CH₃ torsion in 2-methyloxetane: the A–E splitting

The CH₃ group of 2-methyloxetane (SMILES CC1CCO1) turns about its C–C bond. In cm⁻¹, on 2π-periodic functions,

H = −5.54 d²/dφ² + V, V = 1190(1 − cos 3φ)/2 + 8(1 − cos 6φ)/2.

V was fitted to MP2/def2-TZVP energies along a relaxed scan, and F = 5.54 comes from the reduced moment of inertia; the rounded numbers define H.

H mixes the waves exp(imφ) only within a class of m modulo 3. Let E_A and E_E be the lowest levels for m ≡ 0 and m ≡ 1, and bound δ = E_E − E_A. All claims are about this model, not about experiment.

Bounds, including derived ones, are rounded outwards (lower ones down, upper ones up). Widths, ratios and the difference of two Ritz values come from the printed numbers.

With c = cos 3φ, V = 603 − 595c − 8c² ≥ 0. The positive function exp(bc) has local energy Hψ/ψ = V + 49.86(bc − b²(1 − c²)). At b = 2.34 that is 329.9866 − 478.3276c + 265.0134c², least at c = 0.902, so by Barta's inequality both levels are at least 114.15.

In plane waves the diagonal is 5.54m² + 599, and m is coupled to m ± 3 by −297.5 and to m ± 6 by −2. For E_E keep the 5 waves m = −5, −2, 1, 4, 7, whose diagonal entries are 737.5, 621.16, 604.54, 687.64, 870.46. The lowest eigenvector of this block is about (0.276, 0.554, 0.629, 0.436, 0.178), and gives E_E ≤ 134.5.

Since V ≥ 0 and E_E ≤ 134.5, on the omitted waves H − E_E is at least the diagonal matrix 5.54m² − 134.5, which is 220.06 at m = −8, 419.5 at m = 10, 535.84 at m = −11 and 801.76 at m = 13, and larger beyond. Eliminating them (a Schur complement) therefore takes at most Σₘ H_am H_mb/(5.54m² − 134.5) from the block, as a matrix in a and b. The corners lose 297.5²/220.06 + 2²/535.84 = 402.20 at m = −5 and 297.5²/419.5 + 2²/801.76 = 210.99 at m = 7; the off-diagonal entries beside them lose 2.70 and 1.42, and the diagonal loses 0.0182 at m = −2 and 0.00954 at m = 4. With 54.0 subtracted from its diagonal, the lowered block has the positive pivots 281.3, 246.8, 186.7, 151.8, 4.0. So E_E ≥ 54.0.

Keeping more waves of least |m| in each class gives (fewer than 3 do not bound δ, and are left out):

waves | E_A | E_E | δ | width/final δ | time
3 | ≤ 201.6 | ≤ 206.0 | no bound | – | 3 ms
5 | [88.4, 132.4] | [54.0, 134.5] | [−79, 47] | 1.7×10⁷ | 20 ms
7 | [118.9, 121.2] | [118.1, 121.6] | [−3.1, 2.7] | 770000 | 30 ms
9 | [119.955, 120.037] | [119.93, 120.08] | [−0.11, 0.13] | 32000 | 50 ms
11 | [119.9831, 119.9851] | [119.9826, 119.9864] | [−0.0025, 0.0033] | 770 | 70 ms
13 | [119.983656, 119.983683] | [119.983656, 119.983717] | [−2.7×10⁻⁵, 6.1×10⁻⁵] | 12 | 90 ms
15 | [119.98366197, 119.98366221] | [119.98366946, 119.98367009] | [7.25×10⁻⁶, 8.12×10⁻⁶] | 0.12 | 100 ms
17 | [119.9836620108, 119.9836620123] | [119.9836695731, 119.9836695774] | [7.5608×10⁻⁶, 7.5666×10⁻⁶] | 0.00077 | 100 ms
19 | [119.983662011027, 119.983662011034] | [119.983669573739, 119.983669573760] | [7.562705×10⁻⁶, 7.562733×10⁻⁶] | 3.7×10⁻⁶ | 200 ms

With 3 waves the omitted floor, 199.44 at |m| = 6, is not above the rounded upper bound 201.6, so E_A has no Schur bound. Barta's bound misses E_A by 5.8, or 770000 times δ, and the Schur bound overtakes it with 7 waves. The two levels' brackets separate with 15 waves. The difference of two Ritz values is no bound: with 13 waves it is 3.4×10⁻⁵. For 2-methyloxetane the splitting is 226.72 to 226.73 kHz, 1.37×10⁻⁶ of the free rotor's value 5.54 cm⁻¹.

Changing one thing at a time:

change | waves | E_A | δ | lower end/7.562705×10⁻⁶
CD₃ (F = 2.92) | 25 | [87.802, 87.803] | [3.964×10⁻⁹, 3.965×10⁻⁹] | 0.000524
CT₃ (F = 2.05) | 29 | [73.816, 73.817] | [1.952×10⁻¹¹, 1.953×10⁻¹¹] | 2.58×10⁻⁶
cos 6φ term dropped | 19 | [118.58, 118.59] | [8.01546×10⁻⁶, 8.01548×10⁻⁶] | 1.06
coefficient 1190 lowered to 1000 | 17 | [109.93, 109.94] | [3.355×10⁻⁵, 3.356×10⁻⁵] | 4.44
coefficient 1190 raised to 1400 | 21 | [130.20, 130.21] | [1.644×10⁻⁶, 1.645×10⁻⁶] | 0.217

Without the term in cos 6φ H is Mathieu's operator with q = 1190/49.86 ≈ 23.8668. The deep-well formula 299.16·√(2/π)·q^(3/4)·exp(−4√q) gives 8.403×10⁻⁶, which is 1.05 times the certified 8.01546×10⁻⁶.

Gaps and ratios use the printed bounds unless stated. Intermediate decimals and uncertified values are each rounded from full precision. The final splitting is the row with 19 waves.